Stretching zero-point energy of N-fluoromethylamine

Consider the 6 bonds of N-fluoromethylamine (SMILES CNF), leaving out all other motion: 1 is N–F (1.425 Å, a = 2 Å⁻¹); 2 is C–N (1.450 Å, a = 1.93 Å⁻¹); 3 is N–H (1.024 Å, a = 2.22 Å⁻¹); 4 is C–H (1.100 Å, a = 1.93 Å⁻¹); 5 is C–H (1.102 Å, a = 1.92 Å⁻¹); 6 is C–H (1.106 Å, a = 1.97 Å⁻¹). With Δrᵢ a bond's extension and aᵢ its Morse parameter, let xᵢ = aᵢΔrᵢ ∈ ℝ, pᵢ = −i∂/∂xᵢ and yᵢ = 1 − exp(−xᵢ). Wilson's kinetic matrix and B3LYP/def2-SVP force constants, rounded and without couplings under 0.4%, give symmetric matrices g and f. In cm⁻¹, H = p·gp + y·fy, with

p·gp = 8.36p₁² + 9.72p₂² + 88.4p₃² + 67.5p₄² + 66.8p₅² + 70.4p₆² − 2.6p₁p₂ − 2p₁p₃ − 3.3p₂p₃ − 3.5(p₂p₄ + p₄p₆ + p₅p₆) − 3.1p₂p₅ − 4.3p₂p₆ − 3.2p₄p₅,
y·fy = 30100y₁² + 35000y₂² + 33900y₃² + 36100(y₄² + y₅²) + 32900y₆² + 4100y₁y₂ + 490(y₁y₃ + y₄y₆) − 440y₁y₅ + 560y₁y₆ + 1900y₂y₄ + 1300y₂y₅ + 2800y₂y₆ + 280y₅y₆.

Bound its lowest eigenvalue E. All claims are about this model, not about experiment.

Bounds, including any figure marked "at least", are rounded outwards (lower ones down, upper ones up); within lower bounds, ε and d·η/2 are rounded up, and the bonds' energies down. The percentages below come from the printed numbers.

Uncoupled, each bond would be a Morse oscillator with energy √(gᵢᵢfᵢᵢ) − gᵢᵢ/4, in all 499.543 + 580.837 + 1709.015 + 1544.134 + 1536.194 + 1504.294 = 7374.017. Since |2gᵢⱼpᵢpⱼ| ≤ ε(gᵢᵢpᵢ² + gⱼⱼpⱼ²) for ε = |gᵢⱼ|/√(gᵢᵢgⱼⱼ), and likewise for f, paying for the cross terms leaves the shares (0.818, 0.585, 0.906, 0.881, 0.889, 0.865) of the gᵢᵢ and (0.912, 0.848, 0.992, 0.965, 0.969, 0.936) of the fᵢᵢ. So E ≥ 431.56 + 409.39 + 1621.11 + 1424.45 + 1426.45 + 1354.17 = 6667.13, and with one quantum in bond 2 the next level is at least 7477.38.

Completing a square with any vector field F(x) gives p·gp ≥ div F − F·g⁻¹F. Take F = N(y − η) for a matrix N with diagonal d, so that div F = Σdᵢ(1 − yᵢ), and put η = f⁻¹d/2. What remains is a quadratic form, and

E ≥ tr N − d·η/2 whenever f − Nᵀg⁻¹N ⪰ 0.

For N = diag(454, 466.2, 1680.5, 1496.6, 1484.7, 1461) that matrix has the pivots 4860, 11200, 1180, 2390, 1760, 8.53, and E ≥ 7043 − 69.76. The choice N = √(gf) makes the matrix vanish. Its trace is half the sum of the harmonic frequencies 983.8, 1161.8, 3008.4, 3105.7, 3151.6, 3462.9, which before their rounding is at least 7437.099. It has d = (498.13, 575.17, 1730.84, 1560.15, 1552.22, 1520.60) and η = (0.00761, 0.00589, 0.0255, 0.0213, 0.0214, 0.0225), whose unrounded values give d·η/2 ≤ 75.965.

From above, take the product of exp(−bᵢ(1 − mᵢ)xᵢ + bᵢyᵢ), with b = (60, 60.01, 19.58, 23.13, 23.25, 21.62) and means ⟨y⟩ = m = (0.00766, 0.00601, 0.0255, 0.0213, 0.0214, 0.0226). Its energy is 3649.91 (kinetic) + 3649.54 (variances) + 76.26 (m·fm). Ritz's method multiplies it by polynomials in y. Each distance below is to the best opposite bound, 7361.1859 or 7361.1936, relative to the anharmonic correction 75.965.

method | bound | distance | time
N diagonal | ≥ 6973.24 | 511% | 20 ms
N on bonds that meet (24 entries) | ≥ 7354.1 | 9.3% | 40 ms
N full (36 entries) | ≥ 7361.134 | 0.078% | 10 ms
degree 0 (1 function) | ≤ 7375.8 | 19% | 40 ms
degree 2 (28 functions) | ≤ 7361.50 | 0.41% | 40 ms
degree 4 (210 functions) | ≤ 7361.199 | 0.017% | 60 ms
degree 6 (924 functions) | ≤ 7361.1936 | 0.010% | 80 ms

Temple's inequality, with the variance 0.8737 at degree 6 and the next level's bound 7477.38, gives E ≥ 7361.1859. That beats the full N. So 7361.1859 ≤ E ≤ 7361.1936 for N-fluoromethylamine, and the uncoupled value is too high by at least 12.

Forcing some entries of N to zero, and maximizing its trace again, shows what the 5 kinds of pair with the largest |NᵢⱼNⱼᵢ| are worth; the loss is the fall in the lower bound. Couplings are relative to the geometric mean of the diagonal, and the correlation of the y's is the Ritz state's.

pairs | bonds | in g | in f | correlation | loss
(2,3) | C–N, N–H | −0.056 | 0 | −0.024 | 51
(1,2) | N–F, C–N | −0.144 | 0.063 | −0.104 | 44
(4,5) | C–H, C–H | −0.024 | 0 | −0.012 | 37
(5,6) | C–H, C–H | −0.026 | 0.004 | −0.014 | 33
(2,6) | C–N, C–H | −0.082 | 0.041 | −0.055 | 36

For other masses, recalculate the full N, and the Ritz value at degree 6 with b and m adapted to the new g. A deuteron on bond 3 makes g₃₃ = 47.21 and 6904.567 ≤ E ≤ 6904.629. A deuteron on bond 4 makes g₄₄ = 36.37 and 6952.375 ≤ E ≤ 6952.438. A deuteron on bond 5 makes g₅₅ = 35.99 and 6954.704 ≤ E ≤ 6954.767. A deuteron on bond 6 makes g₆₆ = 37.97 and 6963.079 ≤ E ≤ 6963.144. In this model deuterium therefore prefers bond 3 (N–H), by at least 47 cm⁻¹.

Gaps and ratios use the printed bounds unless stated. Intermediate decimals and uncertified values are each rounded from full precision. The final lower bound is from Temple's inequality.